Ground-state bootstrap of a loop of four Josephson junctions

Superconducting islands 1, 2 and 3 and the ground, 0, are joined by the junctions 1–0, 1–3, 2–0 (area 0.5) and 2–3 (flux phase π). A junction of the default area, 1, has capacitance C and Josephson energy 1, in units of e²/2C. A further capacitance C joins each of 1–2 and 2–3. H = 4nᵀc⁻¹n + V, where c is the capacitance matrix in units of C, nⱼ = −i ∂/∂φⱼ counts Cooper pairs, with no cut-off, and
  V = −cos φ₁ − 0.5 cos φ₂ − cos(φ₁ − φ₃) + cos(φ₂ − φ₃).
Bound the ground energy E₀ on both sides.

Bounds, including derived ones, are rounded outwards (lower ones down, upper ones up). Gaps and growth factors come from the printed numbers.

Here c = [3, −1, −1; −1, 3.5, −2; −1, −2, 3], so the charging energy is (26n₁² + 40n₁n₂ + 44n₁n₃ + 32n₂² + 56n₂n₃ + 38n₃²)/9. The ground state is invariant under (φ₁, φ₂, φ₃) → (−φ₁, −φ₂, −φ₃). For an angle θ, write i[H, θ] = 2κm with [θ, m] = i, and V′ = i[m, V]. The stationarity of m sin tθ is the recursion 2κt⟨m cos tθ m⟩ = ⟨V′ sin tθ⟩ − ½κt³⟨cos tθ⟩. For instance, at t = 1:
  θ = φ₁: κ = 26/9, m = (13n₁ + 10n₂ + 11n₃)/13, V′ = (13 sin φ₁ + 5 sin φ₂ + 2 sin(φ₁ − φ₃) + sin(φ₂ − φ₃))/13
    ⟨m cos θ m⟩ = (117 − 338⟨cos φ₁⟩ + 18⟨cos φ₃⟩ − 117⟨cos 2φ₁⟩ − 45⟨cos(φ₁ + φ₂)⟩ + 45⟨cos(φ₁ − φ₂)⟩ − 18⟨cos(2φ₁ − φ₃)⟩ − 9⟨cos(φ₁ + φ₂ − φ₃)⟩ + 9⟨cos(φ₁ − φ₂ + φ₃)⟩)/1352
  θ = φ₁ − φ₃: κ = 20/9, m = 0.2n₁ − 0.4n₂ − 0.8n₃, V′ = 0.2 sin φ₁ − 0.2 sin φ₂ + sin(φ₁ − φ₃) − 0.4 sin(φ₂ − φ₃)
    ⟨m cos θ m⟩ = (45 + 9⟨cos φ₃⟩ − 100⟨cos(φ₁ − φ₃)⟩ − 18⟨cos(φ₁ − φ₂)⟩ − 9⟨cos(2φ₁ − φ₃)⟩ + 9⟨cos(φ₁ + φ₂ − φ₃)⟩ − 9⟨cos(φ₁ − φ₂ − φ₃)⟩ − 45⟨cos(2φ₁ − 2φ₃)⟩ + 18⟨cos(φ₁ + φ₂ − 2φ₃)⟩)/400

For a real periodic F, H is the local energy ε = (H exp F)/exp F plus a positive form in the operators ∂ⱼ − ∂ⱼF. Take
  F = 0.24 cos φ₁ + 0.09 cos φ₂ + 0.31 cos(φ₁ − φ₃) − 0.36 cos(φ₂ − φ₃)
  ∂₁F = −0.24 sin φ₁ − 0.31 sin(φ₁ − φ₃)
  ∂₂F = −0.09 sin φ₂ + 0.36 sin(φ₂ − φ₃)
  ∂₃F = 0.31 sin(φ₁ − φ₃) − 0.36 sin(φ₂ − φ₃)
  ε = (−13733 − 13800 cos φ₁ − 8100 cos φ₂ − 840 cos φ₃ + 3744 cos 2φ₁ + 2160 cos(φ₁ + φ₂) − 14000 cos(φ₁ − φ₃) + 2304 cos(φ₁ − φ₂) + 648 cos 2φ₂ + 19800 cos(φ₂ − φ₃) + 1488 cos(2φ₁ − φ₃) − 252 cos(φ₁ + φ₂ − φ₃) − 864 cos(φ₁ − φ₂ + φ₃) + 1116 cos(φ₁ − φ₂ − φ₃) − 648 cos(2φ₂ − φ₃) + 4805 cos(2φ₁ − 2φ₃) − 4464 cos(φ₁ + φ₂ − 2φ₃) + 4536 cos(2φ₂ − 2φ₃))/45000
A sum of squares proves ε ≥ −1.02, so E₀ ≥ −1.02.

At level L, an operator O combines products of up to L of V's exponentials, and of up to L − 1 with one nⱼ. Every state has ⟨O†O⟩ ≥ 0, and the ground state is stationary and has ⟨O†[H, O]⟩ ≥ 0 too. The least and greatest ⟨H⟩ that they allow bound E₀, by exactly checked semidefinite duals. The gap is from the lower bound to the best trial energy, relative to the energy gained from V, −E₀ ≈ 0.651.

L | operators | lower, from ⟨O†O⟩ alone | lower | upper | gap | seconds
1 | 12 | −0.945 | −0.758 | none | 0.16 | 0.1
2 | 62 | −0.667 | −0.6527 | 0.755 | 0.0032 | 6

Trial states give E₀ ≤ −0.203 (a product state) and E₀ ≤ −0.6506 (all |nⱼ| ≤ 9). The bootstrap's upper bound can't pass about 0.0030, the ground energy with n shifted by (0, 0.5, 0), whose commutators are the same. With constraints left out at level 2:

restriction | lower | distance from the best trial energy grows by
no exponential multiplies an nⱼ | −0.670 | ×9.2
only multiples of one term's angle | −0.6572 | ×3.1
no product of two exponentials | −0.677 | ×13
no new operator uses φ₁ | −0.668 | ×8.3
no new operator uses φ₁ − φ₃ | −0.679 | ×14

The constraints bound other means too. The last two columns are uncertified.

mean of | certified at level 2, with ⟨H⟩ ≤ the trial energy | an optimum of ⟨O†O⟩ ≥ 0 at level 1 | product state
cos φ₁ | [0.267, 0.294] | 0.39 | 0.33
cos(φ₁ − φ₃) | [0.353, 0.393] | 0.48 | 0.016
cos φ₂ | [0.038, 0.063] | 0.051 | 0.13
cos(φ₂ − φ₃) | [−0.506, −0.462] | −0.55 | 0.0060
n₁² | [0.113, 0.132] | 0.13 | 0.056
n₁n₂ | [−0.0108, −0.0045] | −0.0087 | 0 within 10⁻⁴
n₃² | [0.187, 0.214] | 0.18 | 0.0011

O = 0.1 sin φ₁ − 0.1 sin φ₂ − 0.4 sin(φ₁ − φ₃) − sin(φ₂ − φ₃) has zero mean, ⟨O[H, O]⟩ ≤ 0.965 and ⟨O²⟩ ≥ 0.539, so E₁ − E₀ ≤ 1.791 (diagonalization gives 1.455). With a flux phase of 0 on junction 2–3 instead, level 2 and a trial state put E₀ in [−0.7549, −0.7492], lower by at least 0.0965. Second-order perturbation theory gives −0.755, which is provably too low.